The Jordan–Wigner solution of a cluster–Ising model in a field on a square

Each site has a spin ½ with Pauli matrices X, Y, Z, and a string is a product of these. Enclose the lowest eigenvalue E₀ of
  (a) H = −3X₁Z₂X₃ − 2X₂Z₃X₄ − 2X₁X₃Z₄ − 2Z₁X₂X₄ + 2X₁X₂ + 2X₂X₃ + 2X₃X₄ + 2X₁X₄ − 3Z₁ − 2Z₂ − 3Z₃ − 3Z₄
  (b) H = −X₁Z₂X₃ − X₂Z₃X₄ − X₁X₃Z₄ − Z₁X₂X₄ − X₁X₂ − X₂X₃ − X₃X₄ − X₁X₄ − 3Z₁ − 3Z₂ − 3Z₃ − 3Z₄

Bounds, including intermediate ones, are rounded outwards (lower ones down, upper ones up). Percentages come from the rounded numbers as printed.

(a) Let aⱼ = Z₁⋯Zⱼ₋₁Xⱼ and bⱼ = Z₁⋯Zⱼ₋₁Yⱼ, which all anticommute and square to 1. The parity Π = Z₁Z₂Z₃Z₄ commutes with H. Then X₁Z₂X₃ = ia₃b₁, X₂Z₃X₄ = ia₄b₂, X₁X₃Z₄ = −ia₁b₃Π, Z₁X₂X₄ = −ia₂b₄Π, X₁X₂ = ia₂b₁, X₂X₃ = ia₃b₂, X₃X₄ = ia₄b₃, X₁X₄ = −ia₁b₄Π, Z₁ = −ia₁b₁, Z₂ = −ia₂b₂, Z₃ = −ia₃b₃, Z₄ = −ia₄b₄. So H = Σ Mⱼₖ iaⱼbₖ in each sector. Rotating the a's and the b's separately makes M diagonal, so the levels are Σ ±ε over its singular values ε. The level −Σε has Π = sign det M, and each change of a sign flips Π.

For Π = 1, M = [[3, 0, 2, −2], [2, 2, 0, 2], [−3, 2, 3, 0], [0, −2, 2, 3]] and MMᵀ = [[17, 2, −3, −2], [2, 12, −2, 2], [−3, −2, 22, 2], [−2, 2, 2, 17]], with characteristic polynomial x⁴ − 68x³ + 1680x² − 17857x + 68644. Its roots x = ε² give
  3.18 < ε < 3.19, where it goes from about 3.1 to −34
  3.96 < ε < 3.97, where it goes from about −4.8 to 2.3
  4.18 < ε < 4.19, where it goes from about 0.63 to −7.4
  4.96 < ε < 4.97, where it goes from about −61 to 31
As det M = 262, no mode need be excited. The lowest level is at least −3.19 − 3.97 − 4.19 − 4.97 = −16.32 and at most −16.280.

For Π = −1, M = [[3, 0, −2, 2], [2, 2, 0, −2], [−3, 2, 3, 0], [0, −2, 2, 3]] and MMᵀ = [[17, 2, −15, 2], [2, 12, −2, −10], [−15, −2, 22, 2], [2, −10, 2, 17]], with characteristic polynomial x⁴ − 68x³ + 1368x² − 7833x + 11236. Its roots x = ε² give
  1.47 < ε < 1.48, where it goes from about 33 to −50
  2.44 < ε < 2.45, where it goes from about −2.8 to 99
  4.96 < ε < 4.97, where it goes from about 303 to −137
  5.93 < ε < 5.94, where it goes from about −380 to 836
As det M = −106, no mode need be excited. The lowest level is at least −1.48 − 2.45 − 4.97 − 5.94 = −14.84 and at most −14.800.

So −16.320 ≤ E₀ ≤ −16.280, and the ground state has Π = 1. The term-by-term bound, −28, is 72% deeper than this lower bound.

(b) For Π = 1, M = [[3, 0, 1, 1], [−1, 3, 0, 1], [−1, −1, 3, 0], [0, −1, −1, 3]] and MMᵀ = [[11, −2, 0, 2], [−2, 11, −2, 0], [0, −2, 11, −2], [2, 0, −2, 11]], with characteristic polynomial x⁴ − 44x³ + 710x² − 4972x + 12769 = (x² − 22x + 113)². Its roots x = ε² give
  ε² = 11 − 2√2, so 2.858 < ε < 2.859, twice
  ε² = 11 + 2√2, so 3.718 < ε < 3.719, twice
As det M = 113, no mode need be excited. The lowest level is at least −2.859 − 2.859 − 3.719 − 3.719 = −13.156 and at most −13.152.

For Π = −1, M = [[3, 0, −1, −1], [−1, 3, 0, −1], [−1, −1, 3, 0], [0, −1, −1, 3]] and MMᵀ = [[11, −2, −6, −2], [−2, 11, −2, −6], [−6, −2, 11, −2], [−2, −6, −2, 11]], with characteristic polynomial x⁴ − 44x³ + 638x² − 3196x + 2601 = (x − 17)²(x − 9)(x − 1). Its roots x = ε² give
  ε² = 17, so ε = √17, twice
  ε² = 9, so ε = 3
  ε² = 1, so ε = 1
As det M = 51, the lowest mode must be excited. The lowest level is −3 − √17 − √17 + 1 = −2 − 2√17 ≈ −10.2462.

So −13.156 ≤ E₀ ≤ −13.152, and the ground state has Π = 1. The term-by-term bound, −20, is 52% deeper than this lower bound.